Anisotropic chiral Rabi model: bounds on ⟨σz⟩

A doublet (σz = ±1, σ₊ = σ₋† = |↑⟩⟨↓|) couples to untruncated oscillators a and b. In units of a's quantum,
H = a†a + b†b + 1.5σz + 0.6(aσ₊ + a†σ₋) + 0.8(b†σ₊ + bσ₋).
Enclose ⟨σz⟩ in the lowest of the states that H connects to |0,0,↓⟩ (no quanta in a, none in b).

Bounds are rounded outwards (lower ones down, upper ones up), and pivots are rounded down. Widths come from the printed numbers.

aσ₊ annihilates |0,0,↓⟩, and b†σ₊ and a†σ₋ alternately generate |0,0,↓⟩, |0,1,↑⟩, |1,1,↓⟩, |1,2,↑⟩, |2,2,↓⟩, …. In this chain d(n) = ⟨n|H|n⟩ and β(n) = ⟨n−1|H|n⟩², counting sites from 0.
|j,j,↓⟩: d(2j) = j + j − 1.5 = 2j − 1.5, β(2j) = 0.36j.
|j,j+1,↑⟩: d(2j+1) = j + (j+1) + 1.5 = 2j + 2.5, β(2j+1) = 0.64(j+1).
Thus d = −1.5, 2.5, 0.5, 4.5, 2.5, 6.5, 4.5, 8.5, … and β = 0, 0.64, 0.36, 1.28, 0.72, 1.92, 1.08, 2.56, ….

The lowest state is a trial state for H + εσz, whose lowest level therefore obeys E(ε) ≤ E(0) + ε⟨σz⟩. So E(0) is needed from above, and E(±ε) from below. The state ψ = (100, −20, 6, −1) has Σψ² = 10437 and Σdψ² = −15000 + 1000 + 18 + 4.5 = −13977.5, and the links subtract 2(2000√0.64 + 120√0.36 + 6√1.28) ≥ 3357.5, so ⟨H⟩ ≤ (−13977.5 − 3357.5)/10437 ≤ −1.6609. Its own value of σz, (−10000 + 400 − 36 + 1)/10437 ≈ −0.923, is no bound.

For ε = 0.05, d(2j) = 2j − 1.55 and d(2j+1) = 2j + 2.55. For any weight q > 0, a link can lower the energy by at most qψ(n)² + (β/q)ψ(n−1)², by a completed square. So H ≥ diag R, with R(n) = d(n) − q(n) − β(n+1)/q(n+1) and q(0) = 0. The weights q(2j) = 1.6j and q(2j+1) = 1.6(j+1) give
R(2j) = 2j − 1.55 − 1.6j − 0.4 = 0.4j − 1.95,
R(2j+1) = 2j + 2.55 − 1.6(j+1) − 0.225 = 0.4j + 0.725.
Beyond site 3, R(n) ≥ R(4) = −1.15 ≥ x = −1.7073, so there the pivots of H − x, eliminated inwards by p(n) = d(n) − x − β(n+1)/p(n+1), are at least q(n). From q(4) = 3.2, rounding down:
p(3): 6.2573 − 0.72/3.2 → 6.0323
p(2): 2.1573 − 1.28/6.0323 → 1.9451
p(1): 4.2573 − 0.36/1.9451 → 4.0722
p(0): 0.1573 − 0.64/4.0722 → 0.0001
All are positive, so E(0.05) ≥ −1.7073.

For ε = −0.05, d(2j) = 2j − 1.45 and d(2j+1) = 2j + 2.45. The same q gives R(2j) = 0.4j − 1.85 and R(2j+1) = 0.4j + 0.625. Beyond site 3, R(n) ≥ R(4) = −1.05 ≥ x = −1.6151, and from q(4) = 3.2:
p(3): 6.0651 − 0.72/3.2 → 5.8401
p(2): 2.1651 − 1.28/5.8401 → 1.9459
p(1): 4.0651 − 0.36/1.9459 → 3.88
p(0): 0.1651 − 0.64/3.88 → 0.0001
So E(−0.05) ≥ −1.6151.

Hence ⟨σz⟩ ≥ (−1.7073 + 1.6609)/0.05 = −0.928 and ⟨σz⟩ ≤ (−1.6609 + 1.6151)/0.05 = −0.916. With more digits in the energies:
last site kept | ε | lower | upper | width/range of σz
1 | ±0.1 | −1.01 | −0.83 | 0.090
1 | ±0.01 | −1.77 | −0.07 | 0.85
1 | ±0.001 | −9.4 | 7.6 | 8.5
3 | ±0.1 | −0.9260 | −0.9181 | 0.0040
3 | ±0.01 | −0.9255 | −0.9189 | 0.0033
3 | ±0.001 | −0.952 | −0.893 | 0.030
7 | ±0.1 | −0.9257 | −0.9184 | 0.0037
7 | ±0.01 | −0.92258 | −0.92185 | 3.7e-4
7 | ±0.001 | −0.922253 | −0.922180 | 3.7e-5

The curvature −E″(0) ≈ 0.072 adds about 0.072|ε| to the width at small ε, while errors in the energies are divided by |ε|. From the row with last site 7 and ε = ±0.001, −0.922253 ≤ ⟨σz⟩ ≤ −0.922180.